A one-dimensional cluster ABC with contact forces

The real line holds one particle A of mass 2, one particle B of mass 1 and one particle C of mass 5. H = Σpᵢ²/2mᵢ + Σgᵢⱼδ(xᵢ − xⱼ) over three pairs (ħ = 1), where g(AB) = −2, g(AC) = 0 and g(BC) = −1. Is ABC stable, and where is the bottom E of its spectrum?

Decimal bounds, including those on the margin of stability, are rounded outwards (lower ones down, upper ones up). Percentages come from the printed bounds.

A pair of reduced mass μ has the cusp exp(−κ|x|), with κ = −μg: κ(AB) = 2 × 2/3 = 4/3, κ(AC) = 0 × 10/7 = 0 and κ(BC) = 1 × 5/6 = 5/6. So AB is bound at −½ × 4/3 × 2 = −4/3 and BC is bound at −½ × 5/6 × 1 = −5/12.

Hall–Post: the internal kinetic energy is the sum of the pairs' relative ones with weights (mᵢ + mⱼ)/8, and each weight divides that pair's energy. That gives E ≥ −(4/3)/(3/8) − (5/12)/(3/4) = −37/9 ≥ −4.1112.

Barta: E is at least the least Hψ/ψ of any positive ψ. The product ψ of the three cusps cancels every δ, and decays in each gap at the rate a = Σκ of the pairs spanning it. With vᵢ = −∂ᵢ ln ψ/mᵢ, the three orderings up to reflection have
ordering | a | v | Hψ/ψ = −Σ½mv² | probability
ABC | 4/3, 5/6 | −2/3, 1/2, 1/6 | −4/9 − 1/8 − 5/72 = −23/36 | 1/2
ACB | 4/3, 13/6 | −2/3, −1/6, 13/6 | −4/9 − 5/72 − 169/72 = −103/36 | 5/26
BAC | 13/6, 5/6 | −13/6, 2/3, 1/6 | −169/72 − 4/9 − 5/72 = −103/36 | 4/13
The least value, in ACB and BAC, proves E ≥ −103/36 ≥ −2.8612. The probabilities go as 1/Πa, and averaging gives E ≤ −7/4 = −1.7500.

The v need not be a gradient. Squaring ∂ᵢ + mᵢvᵢ proves E ≥ −max Σ½mv² whenever the separation speeds of two neighbours, before and after their exchange, add up to at least −2g: 4 for AB, 0 for AC and 2 for BC. The optimum rounds to this, with v reversed and negated in mirror images.
ordering | v | Σ½mv²
ABC | −1.23, 0.42, 0.41 | 2.02135
ACB | −0.51, −0.17, 1.84 | 2.02515
BAC | −1.84, 0.51, 0.17 | 2.02515
In BAC, for instance, BA has 2.35 + 1.65 = 4 with ABC and AC has −0.34 + 0.34 = 0 with BCA. Hence E ≥ −2.02515.

For an upper bound, let the rate in a gap depend freely on the two groups that it separates: a = 1.8 for A–BC, 2 for B–AC and 1.3 for C–AB.
ordering | probability | v | Σ½mv² | contacts Σga
ABC | 0.3922 | −0.9, 0.5, 0.26 | 1.104 | −3.6 − 1.3 = −4.9
ACB | 0.2549 | −0.9, −0.04, 2 | 2.814 | −2
BAC | 0.3529 | −2, 0.35, 0.26 | 2.292 | −4
The unrounded entries give E ≤ −1.8841, and sums of 3, 8 and 24 such functions give −1.9065, −1.9201 and −1.9233 (0.66 s).

Against E ≤ −1.9233, relative gaps are 114% for Hall–Post, 49% for Barta and 5.2% for the unrounded v, whose bound is −2.0240 (8 ms). Uncertified, the optimum's multipliers (and the trial state) give probability 0.290 (0.364) to ABC, 0.388 (0.357) to BAC and 0.322 (0.279) to ACB, while ⟨δ⟩ is 1.43 (1.40) for AB, 0.65 (0.84) for AC and 1.19 (1.05) for BC.

Thresholds are −4/3 for C + AB, −5/12 for A + BC and 0 for B + AC. So ABC is stable, by at least 0.5899 and at most 0.6907, against C + AB.